A strict-correlation bound on the ground state of four electrons hopping on 9 sites of a simple cubic lattice

A finite lattice model has four spin-polarized electrons, at most one per site. The sites are A (1,0,0), B (0,1,0), C (1,1,0), D (2,1,0), E (0,2,0), F (0,0,1), G (1,0,1), H (0,1,1), J (1,1,1). The screened pair energy 200 exp(−r/2)/r is rounded to w = 121, 70, 49, 37, 29, 24 at squared distances r² = 1, 2, 3, 4, 5, 6. A neutralizing background, −(4/9)Σ_j w_ij, gives the rounded site energies v = A −267, B −293, C −330, D −191, E −187, F −246, G −278, H −289, J −308. With n_i counting the particles on site i, the Hamiltonian is Ĥ = T + Σ v_i n_i + W, where W is the total repulsion and T hops with amplitude −t = −10 along the bonds AC, AG, BC, BE, BH, CD, CJ, FG, FH, GJ, HJ. E₀ is its lowest eigenvalue.

Bounds are rounded outwards (lower ones down, upper ones up). Gaps come from the printed numbers.

The pair energies are
   B   C   D   E  F   G   H   J
A 70 121  70  29 70 121  49  70
B    121  37 121 70  49 121  70
C        121  70 49  70  70 121
D             29 24  49  29  70
E                29  24  70  49
F                   121 121  70
G                        70 121
H                           121

Upper bounds. Without hopping, the best configuration (list of occupied sites) is CEGH, with repulsion 70 + 70 + 70 + 24 + 70 + 70 = 374 and site energy −1084, so E₀ ≤ −710. A trial vector from diagonalizing 126 states gives E₀ ≤ −730.58, with ⟨n⟩ = A 0.08, B 0.26, C 0.81, D 0.16, E 0.75, F 0.09, G 0.92, H 0.89, J 0.05 (rounding makes them total 4.01). Gaps are relative to the 20.58 that hopping gains.

Lower bounds. For any potential u, Ĥ = (T + Σ (v_i + u_i) n_i) + (W − Σ u_i n_i). The first part describes free fermions, and is at least the sum of its lowest filled levels, which are rounded down here. The second is classical, and is at least its minimum over the 126 configurations.
1. Take u = 0. The filled levels sum to −338.74 − 311.37 − 299.22 − 282.92 = −1232.25. The classical minimum is 251, at ADEF. So E₀ ≥ −981.25 (gap 1218%).
2. Take u = −v, which leaves bare hopping. The filled levels sum to −27.55 − 13.53 − 11.97 − 3.89 = −56.94. The classical minimum is 374 − 1084 = −710, at CEGH. So E₀ ≥ −766.94 (gap 177%).
3. Take the mean field of the trial occupations, Σ_{j≠i} w_ij ⟨n_j⟩, rounded and shifted: u = (130, 179, 66, 28, 1, 128, 0, 47, 211). The filled levels sum to −280.03 − 266.90 − 244.11 − 187.32 = −978.36. The classical minimum is 420 − 648 = −228, at ABFJ. So E₀ ≥ −1206.36 (gap 2312%).
4. Maximize over u, which is Kohn–Sham theory with the strictly correlated functional, and round: u = (87, 111, 138, 8, 0, 56, 89, 100, 119). The filled levels sum to −215.77 − 202.05 − 197.86 − 190.37 = −806.05. The classical minimum is 420 − 373 = 47, at ABFJ (tied with BDFJ, BDGH and CEGH). So E₀ ≥ −759.05 (gap 138%).

Before u is rounded, mixtures of the free ground states and of the classical minima share one density, A 0.27, B 0.40, C 0.60, D 0.13, E 0.60, F 0.40, G 0.60, H 0.60, J 0.40 (uncertified). The determinant of the filled levels is itself a trial state, with energy at most −699.9, which is worse than not hopping at all. The gap of 28.47 has two sources: the trial vector lies 14.96 above step 4's sum of levels and 13.51 above its classical minimum. Eight of the vector's likeliest configurations are
configuration | repulsion W | Σu | W − Σu above its minimum | probability
CEGH | 70 + 70 + 70 + 24 + 70 + 70 = 374 | 327 | 0 | 0.556
BCGH | 121 + 49 + 121 + 70 + 70 + 70 = 501 | 438 | 16 | 0.118
BDGH | 37 + 49 + 121 + 49 + 29 + 70 = 355 | 308 | 0 | 0.069
DEGH | 29 + 49 + 29 + 24 + 70 + 70 = 271 | 197 | 27 | 0.050
CEFG | 70 + 49 + 70 + 29 + 24 + 121 = 363 | 283 | 33 | 0.039
ACEH | 121 + 29 + 49 + 70 + 70 + 70 = 409 | 325 | 37 | 0.024
AEGH | 29 + 121 + 49 + 24 + 70 + 70 = 363 | 276 | 40 | 0.015
CEGJ | 70 + 70 + 121 + 24 + 49 + 121 = 455 | 346 | 62 | 0.013

Changing the hopping, with u optimized anew and each gap relative to that hopping's gain:
t | E₀ ≥, with u = 0 | E₀ ≥, best u | E₀ ≤ | gap
2 | −969.4 | −716.46 | −710.87 | 643%
8 | −974.9 | −748.05 | −723.58 | 180%
10 | −981.3 | −759.05 | −730.58 | 138%
20 | −1020.5 | −814.56 | −775.62 | 59%
80 | −1319.6 | −1151.51 | −1105.22 | 12%
200 | −1978.9 | −1832.16 | −1785.43 | 4.3%